Boundary terms in a cluster bound for the ionic t–V model on the chain of linked triangles at n = 1/2

Spinless fermions move on an infinite one-dimensional lattice with sites A, B and C in each cell. Each cell's bonds, with the far end's cell offset in brackets, are of three types:
  α (in triangles): A–B, B–C
  β (in triangles): A–C
  γ (links): C–A(1)
Coordination numbers are 3 for A and C, and 2 for B.

  H = Σ_bonds [−t T_ij + V q_i q_j] + Σ_sites ε q_i,

with T_ij = c†_i c_j + h.c. and q_i = n_i − ½. Here t = 1 and V = 3; ε = −1 on A and C; ε = 1 on B. There are n = 1/2 fermions per site, or 3/2 per cell, and e is the ground-state energy per site.

Take the cluster A0 B0 C0 A1 B1 C1 A2, with sites numbered 1 to 7 in that order. Sites are named by position, so B1 is site B of cell 1. Which equalities between the means of equivalent operators raise its lower bound on e most, starting from equal weights?

Bounds are rounded outwards (lower ones down, upper ones up). Gaps and percentages come from the printed numbers.

Averaging a ground state over the lattice's symmetries keeps its energy and gives equivalent terms equal means. The equivalent sites are A ~ C. So if a cluster operator h has the same total coefficient, for each type of term, as one cell of H − μ Σ q_i, then 3e = ⟨h⟩, which is at least the lowest level λ of h over all sectors of particle number. Each bound has its own best μ, and a cluster's means refer to a mixture of the lowest states of h with the right density. The cluster has the bonds α 12 23 45 56, β 13 46, γ 34 67. Equal weights give
  h = −0.5(T_12 + T_13 + T_23 + T_34 + T_45 + T_46 + T_56 + T_67) + 1.5(q_1 q_2 + q_1 q_3 + q_2 q_3 + q_3 q_4 + q_4 q_5 + q_4 q_6 + q_5 q_6 + q_6 q_7) − 0.4(q_1 + q_3 + q_4 + q_6 + q_7) + 0.5(q_2 + q_5) − μ[0.4(q_1 + q_3 + q_4 + q_6 + q_7) + 0.5(q_2 + q_5)],
and e ≥ −1.2004 at μ ≈ 0.51. The largest sector has 35 states. Some of the means that should agree are (uncertified)
  q_1 0.271, q_3 0.093, q_4 0.090, q_6 −0.019, q_7 0.204;
  q_2 −0.329, q_5 −0.182;
  T_12 0.614, T_23 0.395, T_45 0.546, T_56 0.496;
  q_1 q_2 −0.185, q_2 q_3 −0.077, q_4 q_5 −0.117, q_5 q_6 −0.080;
  T_13 0.238, T_46 0.337;
  q_1 q_3 0.013, q_4 q_6 −0.036;
  T_34 0.591, T_67 0.708;
  q_3 q_4 −0.120, q_6 q_7 −0.149.

Upper bounds come from trial states. Uncorrelated sites, filled at random so as to minimize just the on-site terms, have energy −11/24. A Hartree–Fock state in a doubled cell (densities that differ by up to 0.28 on equivalent sites) gives e ≤ −1.1018. Matrix-product states of bond dimension 16 and 40 give e ≤ −1.1257 and −1.1258. A gap is the distance from a lower bound to −1.1258, relative to the energy −11/24 + 1.1258 ≈ 0.6675 gained over the uncorrelated sites.

If operators F and G are equivalent in the lattice, a multiple of F − G may be added to h, and the best one forces ⟨F⟩ = ⟨G⟩. For the five types of operator whose means disagree most, among simple ones on up to three orbitals, imposing just the most violated relation gives
  q_1 − q_6, with mean 0.290: e ≥ −1.1809;
  T_12 − T_23, with mean 0.219: e ≥ −1.1977;
  q_1 T_45 − q_6 T_23, with mean 0.171: e ≥ −1.1880;
  q_1 T_34 − q_6 T_34, with mean 0.163: e ≥ −1.1885;
  T_24 − T_57, with mean 0.150: e ≥ −1.1969.
Each step below makes such trials and keeps the best, reoptimizing all coefficients. An arrow is a translation, and ~ another symmetry.
step | F | G | their sites | ⟨F⟩, ⟨G⟩ before | both after | lower bound | its rise as a share of the starting gap
1 | q_1 | q_6 | A0 ~ C1 | 0.271, −0.019 | 0.116 | −1.1809 | 26%
2 | T_12 | T_23 | A0 B0 ~ B0 C0 | 0.761, 0.367 | 0.571 | −1.1701 | 14%
3 | T_24 | T_57 | B0 A1 → B1 A2 | −0.053, −0.243 | −0.136 | −1.1656 | 6.0%
4 | T_36 | T_47 | C0 C1 ~ A1 A2 | −0.188, −0.309 | −0.240 | −1.1634 | 2.9%
5 | q_4 | q_3 | A1 ~ C0 | 0.172, 0.072 | 0.123 | −1.1617 | 2.3%
6 | T_35 | T_57 | C0 B1 ~ B1 A2 | −0.046, −0.146 | −0.112 | −1.1585 | 4.3%
7 | T_47 | T_14 | A1 A2 → A0 A1 | −0.239, −0.340 | −0.264 | −1.1569 | 2.1%
8 | T_67 | T_34 | C1 A2 → C0 A1 | 0.617, 0.537 | 0.564 | −1.1562 | 0.9%
9 | q_7 T_56 | q_3 T_45 | A2 B1 C1 ~ C0 A1 B1 | 0.172, 0.123 | 0.135 | −1.1546 | 2.1%
10 | q_2 T_56 | q_5 T_12 | B0 B1 C1 ~ B1 A0 B0 | −0.146, −0.164 | −0.153 | −1.1544 | 0.3%
11 | q_7 T_46 | q_3 T_46 | A2 A1 C1 ~ C0 A1 C1 | 0.136, 0.121 | 0.125 | −1.1539 | 0.7%
12 | q_1 | q_7 | A0 → A2 | 0.144, 0.110 | 0.134 | −1.1534 | 0.7%

Steps 3, 4, 6, 7, 9, 10 and 11 bring in operators that h did not contain. Rounded to three decimals, the final certificate, at μ = 0.879, adds to h
  0.456(q_1 − q_6) + 0.253(T_12 − T_23) + 0.032(T_24 − T_57) + 0.108(T_36 − T_47) + 0.057(q_4 − q_3) + 0.086(T_35 − T_57) + 0.122(T_47 − T_14) + 0.156(T_67 − T_34) + 0.32(q_7 T_56 − q_3 T_45) + 0.047(q_2 T_56 − q_5 T_12) + 0.298(q_7 T_46 − q_3 T_46) + 0.097(q_1 − q_7).
With 0, 1, 2, … fermions the lowest levels are about 4.82, 0.69, −2.91, −3.460, −3.460, −3.15, −1.55, 1.18. The proved minimum gives e ≥ −3.4601/3 ≥ −1.1534.

Optimizing the weights of H's terms imposes 15 relations and gives −1.1538. Whole families add to that:
family | more relations | lower bound | share of that gap closed
+ q_k T_ij | 44 | −1.1523 | 5.4%
+ q_k q_i q_j | 14 | −1.1532 | 2.1%
+ T_ij | 5 | −1.1533 | 1.8%
+ q_i q_j | 5 | −1.1536 | 0.7%
+ the families on up to two orbitals together | 10 | −1.1529 | 3.2%
+ the families on up to three orbitals together | 68 | −1.1522 | 5.7%
The single families' largest mismatches at the optimized weights are q_6 T_37 0.081 against q_4 T_37 0.068; q_4 q_5 q_7 0.001 against q_1 q_2 q_4 −0.003; T_47 −0.262 against T_36 −0.290; q_1 q_4 −0.006 against q_4 q_7 −0.009.
The last row took 1 s from a warm start, and the twelve chosen relations reach 98% of its gain over their starting point.

The gap 0.0264 of the best bound splits among the terms of H by the difference of their uncertified means:
term | coefficient per site | mean in the bound | in the best trial state | part of the gap
q_i on A and C | −2/3 | 0.1334 | 0.1317 | 0.001
q_i on B | 1/3 | −0.2669 | −0.2635 | 0.001
T_ij on α bonds | −2/3 | 0.5339 | 0.5211 | 0.009
q_i q_j on α bonds | 2 | −0.1239 | −0.1209 | 0.006
T_ij on β bonds | −1/3 | 0.2646 | 0.2697 | −0.002
q_i q_j on β bonds | 1 | 0.0042 | 0.0000 | −0.004
T_ij on γ bonds | −1/3 | 0.5795 | 0.5410 | 0.013
q_i q_j on γ bonds | 1 | −0.0933 | −0.0909 | 0.002

Result: −1.1522 ≤ e ≤ −1.1258, a gap of 4.0%. The lower bound comes from adding the families on up to three orbitals together, by a separate certificate that is not shown. The best mean-field energy found, −1.1018, is too high by 0.0240 to 0.0504.